Magnetization steps of spins 3/2 on a pair of 6-rings joined by one bond

All 12 sites have spin s = 3/2. H = Σ J Sᵢ·Sⱼ over 13 bonds:
J = 1 on 1–2, 1–6, 1–7, 2–3, 3–4, 4–5, 5–6, 7–8, 7–12, 8–9, 9–10, 10–11, 11–12
Bound the lowest energy E(S) of each total spin. With M the total Sᶻ, which M are provably the ground state's in H − hM?

Bounds on E(S) are rounded outwards (lower ones down, upper ones up), and the largest ε is rounded up. Gaps, steps and percentages come from the printed numbers.

The polarized state has E(18) = 13×2.25 = 29.25. A magnon Σ uᵢS⁻ᵢ lowers this by ε if εuᵢ = Σⱼ J sⱼ(uᵢ − uⱼ). Here Σⱼ J sⱼ is 4.5 on {1,7} and 3 on {2…6,8…12}, which leads to ε(ε − 3/2)³(ε − 9/2)³(ε − 6)(ε⁴ − 15ε³ + (279/4)ε² − (405/4)ε + 81/4) = 0. The largest ε is the top root of ε⁴ − 15ε³ + (279/4)ε² − (405/4)ε + 81/4, just under 7.2634. With each spin split into 2s spins 1/2, magnons are bosons whose hard cores and SᶻSᶻ repulsion (J > 0) only raise the energy, so E(18 − k) ≥ 29.25 − 7.2634k, and ε is the saturation field.

For S = 16, split H − 6.5M into solvable pieces, whose minima add up to a lower bound. S(A) sums the spins on the sites A, and a ⊗ b → c gives the sizes of two spins and of their sum. M′ is a piece's own M:
  S₁·S₇ − 3M′ is least at 3/2 ⊗ 3/2 → 2: −0.75 − 3×2 = −6.75
  S₂·S₃ − 3M′ is least at 3/2 ⊗ 3/2 → 2: −0.75 − 3×2 = −6.75; likewise S₅·S₆, S₈·S₉ and S₁₁·S₁₂
  S₃·S₄ − 3M′ is least at 3/2 ⊗ 3/2 → 2: −0.75 − 3×2 = −6.75; likewise S₄·S₅, S₉·S₁₀ and S₁₀·S₁₁
  S₁·S(2,6) − 3.5M′ is least at 3/2 ⊗ 3 → 5/2: −3.5 − 3.5×(5/2) = −12.25; likewise S₇·S(8,12)
The pieces' fields total 3.5 + 3 = 6.5 on 1, 2, 6, 7, 8, 12; 2×3 = 6 on 3, 4, 5, 9, 10, 11. The field missing on single spins costs at most 6×0.5×(3/2) = 4.5. The sum is −6.75 − 4×6.75 − 4×6.75 − 2×12.25 − 4.5 = −89.75, so at M = S, E(S) ≥ −89.75 + 6.5S.

A moment bound minimizes ⟨H⟩ requiring only ⟨O†O⟩ ≥ 0 for spin polynomials O of a given degree (at degree 3, scalars and vectors on connected sites), and that S² acts as S(S+1) in the moments used. From degree 2 it also uses two facts about a sector's lowest state: ⟨[H, Sᵢ·Sⱼ×Sₖ]⟩ = 0, and ⟨[O, [H, O]]⟩ ≥ 0 for O = Σ c Sᵢ·Sⱼ. At S = 16 the sizes are 19 (<0.1 s), 441 (0.5 s) and 875 (1 s) moments. Certified bounds on E(S), with the pieces retuned for each S:
S | multiplets | magnons ≥ | pieces ≥ | degree 1 ≥ | degree 2 ≥ | degree 3 ≥ | trial ≤
17 | 11 | 21.986 | 21.750 | 5.128 | 21.867 | 21.986 | 21.987
16 | 66 | 14.723 | 14.250 | −0.964 | 15.205 | 15.481 | 15.515
15 | 286 | 7.459 | 7.964 | −6.675 | 9.063 | 9.457 | 9.543
14 | 989 | 0.196 | 1.964 | −12.010 | 3.350 | 3.796 | 3.925
13 | 2871 | −7.067 | −4.036 | −16.974 | −1.961 | −1.496 | −1.342
12 | 7216 | −14.331 | −10.036 | −21.569 | −6.884 | −6.415 | −6.237
11 | 16,016 | −21.594 | −15.750 | −25.799 | −11.424 | −10.964 | −10.770
10 | 31,812 | −28.858 | −20.036 | −29.666 | −15.585 | −15.145 | −14.942
9 | 57,068 | −36.121 | −24.084 | −33.172 | −19.370 | −18.958 | −18.748
8 | 93,016 | −43.384 | −28.084 | −36.320 | −22.781 | −22.403 | −22.189
7 | 138,216 | −50.648 | −32.084 | −39.110 | −25.818 | −25.479 | −25.265
6 | 187,396 | −57.911 | −35.750 | −41.544 | −28.483 | −28.184 | −27.973
5 | 231,308 | −65.175 | −37.750 | −43.623 | −30.774 | −30.516 | −30.314
4 | 258,192 | −72.438 | −38.250 | −45.348 | −32.692 | −32.472 | −32.282
3 | 256,816 | −79.701 | −38.250 | −46.720 | −34.229 | −34.043 | −33.876
2 | 220,286 | −86.965 | −38.250 | −47.741 | −35.373 | −35.217 | −35.084
1 | 149,226 | −94.228 | −38.250 | −48.416 | −36.108 | −35.976 | −35.895
0 | 52,844 | −101.492 | −38.250 | −48.751 | −36.434 | −36.322 | −36.291

Relative to the spectrum's width, about 29.25 + 36.291 = 65.541, the worst gaps to the trial energies are 99.5% for magnons (at S = 0), 12% for pieces (at S = 6), 26% for degree 1 (at S = 17), 1.0% for degree 2 (at S = 11) and 0.33% for degree 3 (at S = 7).

M = S is lowest wherever its trial energy − hS is below the lower bound − hS′ of every other spin S′. That proves these steps below saturation:
  M = 0 between h = 0 and −35.976 + 36.291 = 0.315
  M = 1 between h = −35.895 + 36.322 = 0.427 and −35.217 + 35.895 = 0.678
  M = 2 between h = −35.084 + 35.976 = 0.892 and −34.043 + 35.084 = 1.041
  M = 3 between h = −33.876 + 35.217 = 1.341 and −32.472 + 33.876 = 1.404
  M = 4 between h = −32.282 + 34.043 = 1.761 and −30.516 + 32.282 = 1.766
  M = 12 between h = −6.237 + 10.964 = 4.727 and −1.496 + 6.237 = 4.741
  M = 13 between h = −1.342 + 6.415 = 5.073 and 3.796 + 1.342 = 5.138
  M = 14 between h = 3.925 + 1.496 = 5.421 and 9.457 − 3.925 = 5.532
  M = 15 between h = 9.543 − 3.796 = 5.747 and 15.481 − 9.543 = 5.938
  M = 16 between h = 15.515 − 9.457 = 6.058 and 21.986 − 15.515 = 6.471
  M = 17 between h = 21.987 − 15.481 = 6.506 and 29.25 − 21.987 = 7.263
The widest of these, at 17/18 of the full M, spans 10% of the saturation field. The table leaves M = 5, 6, 7, 8, 9, 10 and 11 undecided. The graph is bipartite, so Lieb–Mattis gives S = 0 at h = 0 without any numerics.